H, 5 bohr off the centre of a cavity of radius 10, m = 2: bounding the mean distance from B from both sides by a moment bootstrap

An electron moves at distance a from a nucleus A of charge 1, fixed on the z axis at z = −2.5. Its distance from the point B on that axis at z = 2.5 is b, and a hard wall confines it to b ≤ 10. E is the lowest level with angular momentum 2 about the z axis. In atomic units
  H = −∇²/2 + V, with V = −1/a.
Take it as known from a trial state that E ≤ 0.015808. The trial state's other means are not bounds, however. The task is to bound the mean distance from B in the exact state, without a basis set.

The configurations are |a − b| ≤ 5 ≤ a + b with b ≤ 10. Let c = (a² + b² − 25)/(2ab), the cosine of the angle between the directions to A and B. The lowest state is unique and has no nodes beyond those that its symmetry forces, so it is χ times a function of a and b, where χ = (x + iy)². As ∇²χ = 0, ∇²(χf) = χΔf, where Δf = ∇²f + 2∇χ·∇f/χ. Then
  |∇a|² = 1, |∇b|² = 1, ∇a·∇b = c, Δa = 6/a, Δb = 6/b.
The quantity to bound is the mean of O = b. In the trial state, which comes from a large variational calculation, this mean is about 6.3 (computed).

Let ψ be the lowest state, ⟨X⟩ the mean of X with weight |ψ|², and g = ∇ ln(ψ/χ). For any function f, ⟨f(H − E)⟩ = 0, which after integrating by parts reads
  ⟨f|g|²/2 + f(V − E) − Δf/4⟩ = 0.
For any vector field Y, integrating by parts gives
  ⟨Y·g + div Y/2⟩ = 0,
where div includes the weight |χ|², so that div(h∇v) = ∇h·∇v + hΔv. Here Y and ∇f must stay bounded near the charges, have no jumps, and grow at most like a power, so that no boundary term is left. The bootstrap keeps a few of these identities, forgets that they come from a wave function, and allows any probability distribution of the configuration and of g that satisfies them. The bound is the most extreme mean of any allowed distribution. An identity that this distribution already satisfies can't improve it alone. One that it violates may not either, if other distributions tie with it. To prove a bound, add the identities with multipliers, so that f and Y become sums. Completing the square in g gives
  ⟨f(V − E) − Δf/4 + div Y/2 − |Y|²/(2f)⟩ ≤ 0, provided that f ≥ 0.
As f ≥ 0, this stays true with E raised to 0.015808. Call the function in these brackets U. Then if O + U ≥ C everywhere, ⟨O⟩ ≥ C, and if O − U ≤ C everywhere, ⟨O⟩ ≤ C. “Proved” means that this was verified rigorously for all configurations by Bernstein subdivision. Proved bounds are rounded outwards. Limits are for ε → 0⁺, and a vanishing probability can still add to a mean that is large there. The distributions are rounded, so they meet even the kept identities only to within about 3% of their terms.

Each round scans a list of 26 simple identities for single additions, taking each f with its matching Y. It also looks for groups, by adding all the identities up to some degree and, if they gain, dropping the least useful in turn. It sets aside additions that gain too little, are numerically doubtful, or would bring more than 6 new identities or 14 in all. Of the rest it keeps the one with the largest estimate of ln(old gap/new gap)/(n + 1), even if another has a better bound. Here n is the number of identities added, and the gap is to the trial state's mean of O. Any other additions shown are picked afterwards, and only if their bounds are worse and don't nearly tie. The tests on the distributions also come afterwards, and play no part in the choice.

First the lower bound. Start with (1), (2) and (3):
  (1) f = 1: ⟨|g|²⟩/2 − ⟨1/a⟩ − E = 0.
  (2) Y = ∇a: ⟨∇a·g⟩ + 3⟨1/a⟩ = 0.
  (3) Y = ∇b: ⟨∇b·g⟩ + 3⟨1/b⟩ = 0.
With f = 15 and Y = 5∇a + 6∇b, ⟨O⟩ ≥ 4.2 is proved.
The allowed distribution with the smallest ⟨O⟩ is about this one (computed), which no wave function has:
  probability 1 at a = 9.2, b = 4.2 (on the axis, on the side of B), with g = −0.333∇a − 0.4∇b
  probability 0.13ε at a = ε, b = 5 + ε (at A), with g = −0.333∇a − 0.4∇b

Round 1. Some of the candidate identities, tested on this distribution with E = 0.015808:
  (4) Y = a∇a: ⟨a∇a·g⟩ + 7/2 = 0.
    Here the left side is −6.74 + 3.50 ≈ −3.24.
  (5) f = b: ⟨b|g|²⟩/2 − 3⟨1/b⟩/2 − ⟨b/a⟩ − E⟨b⟩ = 0.
    Here the left side is 1.13 − 0.36 − 1.11 − 0.07 ≈ −0.41.
  (6) Y = b∇b: ⟨b∇b·g⟩ + 7/2 = 0.
    Here the left side is −3.08 + 3.50 ≈ 0.42.
  (7) f = ab: ⟨ab|g|²⟩/2 − 3⟨a/b⟩/2 − 3⟨b/a⟩/2 − ⟨b⟩ − ⟨c⟩/2 − E⟨ab⟩ = 0.
    Here the left side is 10.4 − 3.3 − 1.7 − 4.2 − 0.5 − 0.6 ≈ 0.1.
  (8) Y = ab∇a: ⟨ab∇a·g⟩ + 7⟨b⟩/2 + ⟨ac⟩/2 = 0.
    Here the left side is −28.3 + 14.7 + 4.6 ≈ −9.0.
  (9) Y = ab∇b: ⟨ab∇b·g⟩ + 7⟨a⟩/2 + ⟨bc⟩/2 = 0.
    Here the left side is −28.3 + 32.2 + 2.1 ≈ 6.0.
  (10) Y = b²∇a: ⟨b²∇a·g⟩ + 3⟨b²/a⟩ + ⟨bc⟩ = 0.
    Here the left side is −12.9 + 15.5 + 4.2 ≈ 6.8.
Adding identities to those kept so far would give (computed):
  (6): ⟨O⟩ ≥ 4.73
  (7), (8) and (9): ⟨O⟩ ≥ 5.53
  (4) and (5): ⟨O⟩ ≥ 5.60
  (10): ⟨O⟩ ≥ 4.73
Keep (4) and (5). Leaving one of them out would give, for example (computed):
  (4) alone: ⟨O⟩ ≥ 4.93
  (5) alone: ⟨O⟩ ≥ 4.90
With f = 36.8 − 2.4b and Y = (8.3 − 0.4a)∇a + 8∇b, ⟨O⟩ ≥ 5.58 is proved.
The allowed distribution with the smallest ⟨O⟩ is about this one (computed), which no wave function has:
  probability 0.88 at a = 7.1, b = 5 (on the side of B), with g = −0.22∇a − 0.323∇b
  probability 0.12 at a = 5, b = 10 (at the wall, on the axis, on the side of A), with g = −0.492∇a − 0.625∇b
  probability 0.03ε at a = ε, b = 5 + ε (at A), with g = −0.335∇a − 0.323∇b

Round 2. Some of the candidate identities, tested on this distribution with E = 0.015808:
  (11) Y = a∇b: ⟨a∇b·g⟩ + 3⟨a/b⟩ + ⟨c⟩/2 = 0.
    Here the left side is −3.66 + 3.93 + 0.37 ≈ 0.64.
  (12) Y = b²∇b: ⟨b²∇b·g⟩ + 4⟨b⟩ = 0.
    Here the left side is −23.9 + 22.4 ≈ −1.5.
  (13) Y = a²∇b: ⟨a²∇b·g⟩ + 3⟨a²/b⟩ + ⟨ac⟩ = 0.
    Here the left side is −24.6 + 27.5 + 5.0 ≈ 7.9.
  (9) as above.
    Here the left side is −21.7 + 24.0 + 2.2 ≈ 4.5.
Adding identities to those kept so far would give (computed):
  (11): ⟨O⟩ ≥ 5.74
  (12): ⟨O⟩ ≥ 5.65
  (13): ⟨O⟩ ≥ 5.70
  (9): ⟨O⟩ ≥ 5.72
Keep (11). With f = 39.6 − 2.7b and Y = (9 − 0.4a)∇a + (6 + 0.3a)∇b, ⟨O⟩ ≥ 5.72 is proved.
The allowed distribution with the smallest ⟨O⟩ is about this one (computed), which no wave function has:
  probability 0.872 at a = 6, b = 5.2 (on the side of B), with g = −0.258∇a − 0.305∇b
  probability 0.068 at a = 12, b = 10 (at the wall, on the side of B), with g = −0.333∇a − 0.762∇b
  probability 0.049 at a = 5, b = 10 (at the wall, on the axis, on the side of A), with g = −0.556∇a − 0.595∇b
  probability 0.011 at a = 0.8, b = 4.2 (between A and B), with g = −0.307∇a − 0.221∇b

Round 3. Some of the candidate identities, tested on this distribution with E = 0.015808:
  (14) f = a²: ⟨a²|g|²⟩/2 − 7/2 − ⟨a⟩ − E⟨a²⟩ = 0.
    Here the left side is 10.5 − 3.5 − 6.3 − 0.7 ≈ 0.0.
  (15) Y = a²∇a: ⟨a²∇a·g⟩ + 4⟨a⟩ = 0.
    Here the left side is −25.4 + 25.2 ≈ −0.2.
  (13) as above.
    Here the left side is −26.4 + 21.4 + 4.2 ≈ −0.8.
  (16) Y = b³∇a: ⟨b³∇a·g⟩ + 3⟨b³/a⟩ + 3⟨b²c⟩/2 = 0.
    Here the left side is −181 + 111 + 38 ≈ −32.
  (17) Y = b∇a: ⟨b∇a·g⟩ + 3⟨b/a⟩ + ⟨c⟩/2 = 0.
    Here the left side is −3.28 + 2.90 + 0.32 ≈ −0.06.
  (6) as above.
    Here the left side is −3.38 + 3.50 ≈ 0.12.
  (18) f = a: ⟨a|g|²⟩/2 − 3⟨1/a⟩/2 − 1 − E⟨a⟩ = 0.
    Here the left side is 1.30 − 0.26 − 1.00 − 0.10 ≈ −0.06.
Adding identities to those kept so far would give (computed):
  (13), (14) and (15): ⟨O⟩ ≥ 5.77
  (16): ⟨O⟩ ≥ 5.96
  (17): ⟨O⟩ ≥ 5.79
  (6): no gain (meaning under about 1% of what is left to gain)
  (18): no gain
Keep (16). With f = 52.71 − 4.7b and Y = (12.2 − 0.53a − 0.01b³)∇a + (4 + 0.6a)∇b, ⟨O⟩ ≥ 5.94 is proved.
The allowed distribution with the smallest ⟨O⟩ is about this one (computed), which no wave function has:
  probability 0.84 at a = 7, b = 5.7 (on the side of B), with g = −0.256∇a − 0.316∇b
  probability 0.061 at a = 3.8, b = 8.8 (on the axis, on the side of A), with g = −0.297∇a − 0.553∇b
  probability 0.052 at a = 10, b = 10 (at the wall), with g = 0.543∇a − 1.75∇b
  probability 0.047 at a = 1.7, b = 3.3 (between A and B), with g = −0.294∇a − 0.135∇b

Round 4. Some of the candidate identities, tested on this distribution with E = 0.015808:
  (6) as above.
    Here the left side is −3.48 + 3.50 ≈ 0.02.
  (17) as above.
    Here the left side is −3.29 + 2.91 + 0.33 ≈ −0.05.
  (19) f = b²: ⟨b²|g|²⟩/2 − 7/2 − ⟨b²/a⟩ − E⟨b²⟩ = 0.
    Here the left side is 9.94 − 3.50 − 5.96 − 0.60 ≈ −0.12.
  (10) as above.
    Here the left side is −22.3 + 17.9 + 4.2 ≈ −0.2.
  (12) as above.
    Here the left side is −24.1 + 24.0 ≈ −0.1.
Adding identities to those kept so far would give (computed):
  (6): no gain
  (6), (10), (12), (17) and (19): ⟨O⟩ ≥ 6.24
  (17): no gain
Keep (6), (10), (12), (17) and (19). Leaving one of them out would give, for example (computed):
  (6), (12), (17) and (19) alone: ⟨O⟩ ≥ 6.20
  (6), (10), (17) and (19) alone: ⟨O⟩ ≥ 6.08
With f = 102 − 18.07b + 0.8b² and Y = (30.62 − 0.46a − 5.2b + 0.25b² + 0.0004b³)∇a + (−8.86 + 0.42a + 3.8b − 0.3b²)∇b, ⟨O⟩ ≥ 6.234 is proved.

Now the upper bound. Start with (1), (2) and (3).
These alone give nothing beyond the range of O itself (computed).

Round 1. Adding identities to those kept so far would give (computed):
  (5), (6) and (17): ⟨O⟩ ≤ 9.9
  (11): no gain
  (6): no gain
  (4), (11) and (18): no gain
  (5), (6), (10), (12) and (19): ⟨O⟩ ≤ 8.6
Keep (5), (6), (10), (12) and (19). Leaving one of them out would give, for example (computed):
  (5), (6), (10) and (19) alone: ⟨O⟩ ≤ 9.4
  (5), (6), (12) and (19) alone: ⟨O⟩ ≤ 8.9
With f = 3.1 + 6.7b − 0.7b² and Y = (10.4 − 0.1b²)∇a + (9.7 − 4b + 0.3b²)∇b, ⟨O⟩ ≤ 8.7 is proved.
One more round was tried, but did not end in a better proved bound.

Together, 6.234 ≤ ⟨O⟩ ≤ 8.7.